Model of an ion on its second red and first blue sidebands: lowest level of a sector

A doublet (σz = ±1, σ₊ = σ₋† = |↑⟩⟨↓|) couples to an untruncated oscillator a. In units of a's quantum,
H = a†a + σz + 0.3(a²σ₊ + a†²σ₋) + 0.8(a†σ₊ + aσ₋).
Enclose the lowest energy E among the states that H connects to |0,↓⟩ (no quanta).

Bounds, which may include a small safety margin, are rounded outwards (lower ones down, upper ones up). Gaps, misses and percentage errors come from the printed numbers.

a²σ₊ annihilates |0,↓⟩, and a†σ₊ and a†²σ₋ alternately generate |0,↓⟩, |1,↑⟩, |3,↓⟩, |4,↑⟩, |6,↓⟩, …. In this chain d(n) = ⟨n|H|n⟩ and β(n) = ⟨n−1|H|n⟩², counting sites from 0.
|3j,↓⟩: d(2j) = 3j − 1, β(2j) = 0.09(3j)(3j−1).
|3j+1,↑⟩: d(2j+1) = (3j+1) + 1 = 3j + 2, β(2j+1) = 0.64(3j+1).
Thus d = −1, 2, 2, 5, 5, 8, 8, 11, … and β = 0, 0.64, 0.54, 2.56, 2.7, 4.48, 6.48, 6.4, ….

For any weight q > 0, a link can lower the energy by at most qψ(n)² + (β/q)ψ(n−1)², by a completed square. So H ≥ diag R, with R(n) = d(n) − q(n) − β(n+1)/q(n+1) and q(0) = 0. The weights q(2j) = 0.8(3j) and q(2j+1) = 0.8(3j+1) give
R(2j) = 3j − 1 − 0.8(3j) − 0.8 = 0.6j − 1.8,
R(2j+1) = 3j + 2 − 0.8(3j+1) − 0.1125(3j+2) = 0.2625j + 0.975.
So R = −1.8, 0.975, −1.2, 1.2375, −0.6, … and E ≥ R(0) = −1.8.

Now keep sites 0 to 3 exact. Beyond site 3, R(n) ≥ R(4) = −0.6 ≥ x = −1.2123, so there the pivots of H − x, eliminated inwards by p(n) = d(n) − x − β(n+1)/p(n+1), are at least q(n). From q(4) = 4.8, rounding down:
p(3): 6.2123 − 2.7/4.8 → 5.6498
p(2): 3.2123 − 2.56/5.6498 → 2.7591
p(1): 3.2123 − 0.54/2.7591 → 3.0165
p(0): 0.2123 − 0.64/3.0165 → 0.0001
All are positive, so E ≥ −1.2123. The state ψ = (100, −26, 7, −2) has Σψ² = 10729 and Σdψ² = −10000 + 1352 + 98 + 20 = −8530, and the links subtract 2(2600√0.64 + 182√0.54 + 14√2.56) ≥ 4472.2, so ⟨H⟩ ≤ (−8530 − 4472.2)/10729 ≤ −1.2118.

The coupling lowers the level by S = d(0) − E ≈ 0.212. Each row is a separate certificate, whose pivots keep more digits than the worked ones.
last site kept | lower (pivots) | upper (chain cut there) | gap/S | time
1 | −1.215 | −1.199 | 0.075 | 4 ms
2 | −1.2141 | −1.2103 | 0.018 | 4 ms
3 | −1.21217 | −1.21198 | 9.0e-4 | 4 ms
4 | −1.212147 | −1.212123 | 1.1e-4 | 4 ms
6 | −1.21213804 | −1.21213791 | 6.1e-7 | 4 ms
7 | −1.2121380026 | −1.2121379929 | 4.6e-8 | 5 ms

The bound −1.8 misses by 277% of S, of which 32% is ⟨R⟩ − R(0) and 68% the dropped squares. Uncertified, ⟨a†a⟩ ≈ 0.0808 and ⟨σz⟩ ≈ −0.869.

Second-order perturbation theory about site 0 gives −1 − 0.64/3 ≈ −1.213333, which is too low by 0.56% of S. Fourth order adds (0.64/3²)(0.64/3 − 0.54/3) ≈ 0.002370, and the sum, −1.210963, is too high by 0.55% of S.

With the couplings scaled by λ, new round weights, and the miss and S taken from each row's upper bound:
λ | bound from the least R | E | its miss/S
0.25 | −1.0500 | [−1.0134, −1.0133] | 276%
0.5 | −1.2000 | [−1.0533, −1.0532] | 276%
1.5 | −2.920 | [−1.484, −1.483] | 298%
2 | −5.000 | [−1.975, −1.974] | 311%